How much charge puts PN²¹⁺'s 4fφ level at −12.5?

An electron in ℝ³ has H = −½Δ − λ(15/r_A + 7/r_B) in atomic units, with A and B fixed 0.8 apart. 4fφ is the lowest level with axial angular momentum 3. We enclose the coupling λ at which its energy is −12.5.

Bounds are rounded outwards (lower ones down, upper ones up), and the denominator ⟨P·WP⟩ is rounded down. Gaps come from the printed bounds.

Put ξ = (r_A+r_B)/0.8, η = (r_B−r_A)/0.8 and ψ = (x+iy)³e^(−2ξ)P(ξ,η), with AB along z. Times 2r_Ar_B, the equation becomes LP = λWP, with W = 17.6ξ + 6.4η ≥ 11.2 and
LP = −(ξ²−1)(P_ξξ − 4P_ξ) − 8ξ(P_ξ − 2P) − (1−η²)(P_ηη − 4P) + 8ηP_η.
L is symmetric for the weight [(ξ²−1)(1−η²)]³e^(−4ξ), under which ξ and η are independent, with ⟨ξ⟩ = 2141/940, ⟨ξ²⟩ = 2611/470, ⟨ξ³⟩ = 27311/1880, ⟨ξ⁴⟩ = 153161/3760, ⟨η²⟩ = 1/9, ⟨η⁴⟩ = 1/33, ⟨η⁶⟩ = 5/429 and ⟨η⁸⟩ = 7/1287.

λ is the lowest eigenvalue of this problem, and Temple's bound needs a floor ρ under the second. The values of 1/λ are the eigenvalues of the attraction relative to −½Δ + 12.5. For one charge Z they are (1/5)Z times 1/4 (once), 1/5, 1/6, …, from hydrogen's levels at m = 3. By Weyl's inequality, the sum's second is at most A's second plus B's first. So 1/λ₂ ≤ (3)(1/5) + (7/5)(1/4), and ρ = 20/19 will do. Adding the two top ones already gives λ ≥ 10/11.

L acts as
L(1) = 4 + 16ξ − 4η²,
L(η) = 12η + 16ξη − 4η³,
L(η²) = −2 + 22η² + 16ξη² − 4η⁴,
L(ξ) = −4 − 4ξ + 20ξ² − 4ξη²,
so P = 8 + ξ + 7η + 4η² has LP = 20 + 124ξ + 84η + 20ξ² + 112ξη + 56η² + 60ξη² − 28η³ − 16η⁴ and WP = 140.8ξ + 51.2η + 17.6ξ² + 129.6ξη + 44.8η² + 70.4ξη² + 25.6η³.
Then ⟨P·LP⟩/⟨P·WP⟩ ≈ 5014.93/5108.44, the mean, is between 0.9816 and 0.9817, so λ ≤ 0.9817. The residual f = LP − 0.98WP is
20 − 13.984ξ + 33.824η + 2.752ξ² − 15.008ξη + 12.096η² − 8.992ξη² − 53.088η³ − 16η⁴.
Averaged over η, f² is about 486.82 − 691.11ξ + 365.78ξ² − 82.467ξ³ + 7.5735ξ⁴, and its exact coefficients give ⟨f²⟩ ≤ 55.3. The variance is at most ⟨f²/W⟩/⟨P·WP⟩, and W ≥ 11.2 puts that under 55.3/(11.2×5108.44) ≤ 0.000967. Temple's bound, mean − variance/(ρ − mean), is λ ≥ 0.9816 − 0.000967/(20/19 − 0.9817) ≥ 0.967.

Goerisch's device recovers what W ≥ 11.2 wastes: for any polynomial w, ⟨f²/W⟩ ≤ 2⟨fw⟩ − ⟨Ww²⟩ + ⟨(f−Ww)²⟩/11.2. From 4.94 at w = 0, the best w of degrees (0,1) in ξ and η gives 2.50 (λ ≥ 0.9747), (1,2) gives 2.02 (λ ≥ 0.9760), (1,4) gives 1.47 (λ ≥ 0.9775), (2,6) gives 1.27 (λ ≥ 0.9780) and (4,8) gives 1.24 (λ ≥ 0.9781).

At w = 0, dropping any term but the 8 from 8 + ξ + 7η + 4η² leaves [0.791, 0.996] without 7η, [0.940, 0.983] without 4η² and [0.959, 0.982] without ξ.

Lehmann's method maximizes Temple's bound over all P of given degrees in ξ and η, still with ρ = 20/19. The small w has the same degrees as P, and the large w, which the gap refers to, one more in ξ and two more in η. Each row raises whichever degree turns out to help more.
degrees | λ ≥ (small w) | λ ≥ (large w) | λ ≤ | gap/λ | time
(0,0) | 0.772 | 0.925 | 0.998 | 7.4% | 1 ms
(0,1) | 0.931 | 0.965 | 0.984 | 1.9% | 2 ms
(0,2) | 0.9613 | 0.9745 | 0.9820 | 0.76% | 3 ms
(1,2) | 0.9771 | 0.9794 | 0.9808 | 0.14% | 7 ms
(1,3) | 0.97980 | 0.98031 | 0.98065 | 0.035% | 10 ms
(2,3) | 0.980348 | 0.980525 | 0.980618 | 0.0095% | 30 ms
(2,4) | 0.980549 | 0.980587 | 0.980613 | 0.0027% | 40 ms
(3,4) | 0.9805969 | 0.9806062 | 0.9806116 | 0.00055% | 80 ms
(4,4) | 0.9806024 | 0.9806085 | 0.9806115 | 0.00031% | 0.1 s

By scaling, charges 15 and 7 at the distance 0.8λ have the energy (−12.5)/λ². By the virial theorem, distance times energy falls as they part, so PN²¹⁺ at 0.8 has 4fφ below (−12.5)/0.980612 ≤ −12.74.